Inner projections for two charged anyons with statistics parameter 1/3 in a trap

Two anyons in a plane gain the phase exp(iπα), α = 1/3, on exchange, and their wavefunction vanishes at contact. They have H = ½(p₁² + p₂² + r₁² + r₂²) + V in oscillator units, with V = 2/r at distance r. E is the second level with relative angular momentum α and an unexcited centre of mass.

Bounds are rounded outwards (lower ones down, upper ones up). Gaps come from the printed numbers.

Write the state as f(r) times the free r^(1/3) exp(−r²/4). On f, H = 7/3 + K + V, and means ⟨…⟩ have the weight r^(5/3) exp(−r²/2). Here Krᵏ = k rᵏ − k(k + 2/3) rᵏ⁻², so Kr = −(5/3)/r + r and Kr² = −16/3 + 2r². Its levels are 0, 2, 4, 6, … ⟨Krᵏ⟩ = 0 and ⟨r⟩ = μ = √2 Γ(11/6)/Γ(4/3) ≈ 1.489719 give ⟨r⁻¹⟩ = (3/5)μ, ⟨r²⟩ = 8/3, ⟨r³⟩ = (11/3)μ, ⟨r⁴⟩ = 112/9 and ⟨r⁵⟩ = (187/9)μ.

Schwarz's inequality gives V ≥ |g⟩⟨g|/⟨g²/V⟩ for any g. Choosing g = (K − ε)f makes this weaker repulsion solvable: it lifts as many of K's levels above ε as the quadratic form G = ⟨fg⟩ + ⟨g²/V⟩ has negative directions. Try f = 1 − (3/8)r², with Kf = 2 − (3/4)r² and 1/V = r/2:
⟨f²⟩ = ⟨1 − (3/4)r² + (9/64)r⁴⟩ = 1 − 2 + 7/4 = 3/4
⟨rf²⟩ = ⟨r − (3/4)r³ + (9/64)r⁵⟩ = μ − (11/4)μ + (187/64)μ = (75/64)μ.
So G ≈ 0.87288(ε − 2)² − 0.75000(ε − 2), negative from 2.000 to 2.859. Hence E − 7/3 ≥ 2.859.

At ε = 3.223, one of two levels must be lifted:
f = 1 + 1.535r − 1.064r²
g ≈ −2.55833/r + 2.45167 − 3.41231r + 1.30127r² (used unrounded)
⟨fg⟩ ≈ ⟨−2.5583333/r − 1.475375 + 3.07307r − 6.5451895r² + 5.628145r³ − 1.3845534r⁴⟩ ≈ −3.12529
⟨g²/V⟩ ≈ ⟨3.2725347/r − 6.2721806 + 11.735148r − 11.694922r² + 9.0121979r³ − 4.440337r⁴ + 0.84665441r⁵⟩ ≈ 3.12487.
G ≈ −0.00042 < 0, so E − 7/3 ≥ 3.223. Bazley's projection on 2, 3, 4, 8 and 16 of K's eigenfunctions gives 3.090, 3.201, 3.233, 3.268 and 3.282.

Building f from the first n of 1, r, r², …, with Rayleigh–Ritz in the same, encloses E − 7/3. Gaps are relative to V's shift of this level, about 1.30.
n | lower | upper | gap | time
3 | 3.22 | 3.36 | 11% | 10 ms
4 | 3.29578 | 3.29636 | 0.045% | 10 ms
6 | 3.29624864 | 3.29624875 | 8.5×10⁻⁶% | 20 ms
8 | 3.29624873294 | 3.29624873312 | 1.4×10⁻⁸% | 20 ms
So 5.62958206627 ≤ E ≤ 5.62958206646.